Anticommuting sets for the Ising model in a tilted field on two triangles that share a side

Each site has a spin ½ with Pauli matrices X, Y, Z, and a string is a product of these. Enclose the lowest eigenvalue E₀ of
  (a) H = −Z₁Z₂ − Z₁Z₃ − Z₂Z₃ − Z₂Z₄ − Z₃Z₄ − 3X₁ − 3X₂ − 3X₃ − 3X₄ − Z₁ − Z₂ − Z₃ − Z₄
  (b) H = −3Z₁Z₂ − 3Z₁Z₃ − 4Z₂Z₃ − 3Z₂Z₄ − 3Z₃Z₄ − X₁ − X₂ − X₃ − X₄ − 2Z₁ − Z₂ − Z₃ − 2Z₄

Bounds are rounded outwards (lower ones down, upper ones up). Percentages come from the rounded numbers as printed.

(a) Giving each term its own lowest eigenvalue, E₀ ≥ −21. These terms anticommute:
  Z₁Z₂ with X₁, X₂
  Z₁Z₃ with X₁, X₃
  Z₂Z₃ with X₂, X₃
  Z₂Z₄ with X₂, X₄
  Z₃Z₄ with X₃, X₄
  X₁ with Z₁
  X₂ with Z₂
  X₃ with Z₃
  X₄ with Z₄
A sum Σ aP of mutually anticommuting strings squares to Σ a², so it is at least −√(Σ a²). Splitting the terms into such groups,
  −3X₁ − Z₁ ≥ −√(9 + 1) = −√10
  −3X₂ − Z₂ ≥ −√(9 + 1) = −√10
  −3X₃ − Z₃ ≥ −√(9 + 1) = −√10
  −3X₄ − Z₄ ≥ −√(9 + 1) = −√10
  −Z₁Z₂ − Z₁Z₃ − Z₂Z₃ − Z₂Z₄ − Z₃Z₄ ≥ −5 (term by term)
and E₀ ≥ −5 − 4√10 ≥ −17.6492.

Putting a = ⟨P⟩ gives Σ⟨P⟩² ≤ 1 on any such set. These inequalities can be added with weights, even where the sets overlap. The weighted sets
  4 × {X₁, Z₁}
  4 × {X₂, Z₂}
  3 × {Z₁Z₂, X₁}
  1 × {Z₁Z₂, X₂}
  4 × {X₃, Z₃}
  2 × {Z₁Z₃, X₁}
  2 × {Z₁Z₃, X₃}
  4 × {Z₂Z₃, X₂}
  4 × {X₄, Z₄}
  4 × {Z₂Z₄, X₄}
  3 × {Z₃Z₄, X₃}
  1 × {Z₃Z₄, X₄}
add up to 4⟨Z₁Z₂⟩² + 4⟨Z₁Z₃⟩² + 4⟨Z₂Z₃⟩² + 4⟨Z₂Z₄⟩² + 4⟨Z₃Z₄⟩² + 9⟨X₁⟩² + 9⟨X₂⟩² + 9⟨X₃⟩² + 9⟨X₄⟩² + 4⟨Z₁⟩² + 4⟨Z₂⟩² + 4⟨Z₃⟩² + 4⟨Z₄⟩² ≤ 36. By Cauchy–Schwarz, with each squared coupling divided by its coefficient in that sum,
  ⟨H⟩² ≤ 36·(1/4 + 1/4 + 1/4 + 1/4 + 1/4 + 9/9 + 9/9 + 9/9 + 9/9 + 1/4 + 1/4 + 1/4 + 1/4) = 225,
so E₀ ≥ −15.

For an upper bound, take these blocks side by side (unnormalized, with Z = 1 on ↑):
  2|↑⟩ + |↓⟩ on site 1, with ⟨X₁⟩ = 4/5, ⟨Z₁⟩ = 3/5
  5|↑↑⟩ + 2|↑↓⟩ + 2|↓↑⟩ + |↓↓⟩ on sites 2 and 3, with ⟨X₂⟩ = ⟨Z₂⟩ = ⟨X₃⟩ = ⟨Z₃⟩ = 12/17, ⟨Z₂Z₃⟩ = 9/17
  2|↑⟩ + |↓⟩ on site 4, with ⟨X₄⟩ = 4/5, ⟨Z₄⟩ = 3/5
A term's mean is the product of its parts' means in the blocks. This gives ⟨H⟩ = −(3/5)·(12/17) − (3/5)·(12/17) − 9/17 − (12/17)·(3/5) − (12/17)·(3/5) − 3·(4/5) − 3·(12/17) − 3·(12/17) − 3·(4/5) − 3/5 − 12/17 − 12/17 − 3/5 = −1179/85 ≤ −13.8705.

Hence −15 ≤ E₀ ≤ −13.8705, a gap of 8.1% of the trial energy's depth below the spectrum's mean (at 0). Numerically (uncertified) E₀ ≈ −13.9930, so the lower bound has 89% of the slack. In the numerical ground state the sets have Σ⟨P⟩² ≈ 0.98, 0.97, 0.84, 0.75, 0.97, 0.84, 0.75, 0.79, 0.98, 0.84, 0.75, 0.84. Equality in the bound would need, among other things, ⟨X₂⟩ ≈ 0.80, ⟨X₃⟩ ≈ 0.80 and ⟨Z₁Z₂⟩ ≈ 0.60, where that state has 0.74, 0.74 and 0.45.

(b) Term by term, E₀ ≥ −26. Grouping the terms,
  −X₁ − 3Z₁Z₂ ≥ −√(1 + 9) = −√10
  −X₂ − 4Z₂Z₃ ≥ −√(1 + 16) = −√17
  −X₃ − 3Z₁Z₃ ≥ −√(1 + 9) = −√10
  −X₄ − 3Z₂Z₄ ≥ −√(1 + 9) = −√10
  −2Z₁ − Z₂ − Z₃ − 2Z₄ − 3Z₃Z₄ ≥ −9 (term by term)
and E₀ ≥ −9 − 3√10 − √17 ≥ −22.6100.

The weighted sets
  2 × {X₁, Z₁}
  1 × {X₂, Z₂}
  2 × {Z₁Z₂, X₁}
  1 × {Z₁Z₂, X₂}
  1 × {X₃, Z₃}
  1 × {Z₁Z₃, X₁}
  2 × {Z₁Z₃, X₃}
  4 × {Z₂Z₃, X₂}
  2 × {X₄, Z₄}
  3 × {Z₂Z₄, X₄}
  3 × {Z₃Z₄, X₃}
add up to 3⟨Z₁Z₂⟩² + 3⟨Z₁Z₃⟩² + 4⟨Z₂Z₃⟩² + 3⟨Z₂Z₄⟩² + 3⟨Z₃Z₄⟩² + 5⟨X₁⟩² + 6⟨X₂⟩² + 6⟨X₃⟩² + 5⟨X₄⟩² + 2⟨Z₁⟩² + ⟨Z₂⟩² + ⟨Z₃⟩² + 2⟨Z₄⟩² ≤ 22. By Cauchy–Schwarz,
  ⟨H⟩² ≤ 22·(9/3 + 9/3 + 16/4 + 9/3 + 9/3 + 1/5 + 1/6 + 1/6 + 1/5 + 4/2 + 1 + 1 + 4/2) = 7502/15,
so E₀ ≥ −22.3637.

For an upper bound, take the state with Z₁ = Z₂ = Z₃ = Z₄ = 1. Only products of the fixed strings have nonzero means, so ⟨Z₁Z₂⟩ = ⟨Z₁Z₃⟩ = ⟨Z₂Z₃⟩ = ⟨Z₂Z₄⟩ = ⟨Z₃Z₄⟩ = 1, ⟨X₁⟩ = ⟨X₂⟩ = ⟨X₃⟩ = ⟨X₄⟩ = 0. This gives ⟨H⟩ = −3 − 3 − 4 − 3 − 3 − 2 − 1 − 1 − 2 = −22.

Hence −22.3637 ≤ E₀ ≤ −22, a gap of 1.7% of the trial energy's depth below the spectrum's mean (at 0). Numerically E₀ ≈ −22.2159, so the upper bound has 59% of the slack. In the ground state the sets have Σ⟨P⟩² ≈ 1.00, 1.00, 0.99, 0.98, 1.00, 0.99, 0.98, 0.99, 1.00, 0.99, 0.98. Equality in the bound would need, among other things, ⟨X₂⟩ ≈ 0.16, ⟨X₃⟩ ≈ 0.16 and ⟨X₁⟩ ≈ 0.20, where that state has 0.09, 0.09 and 0.12.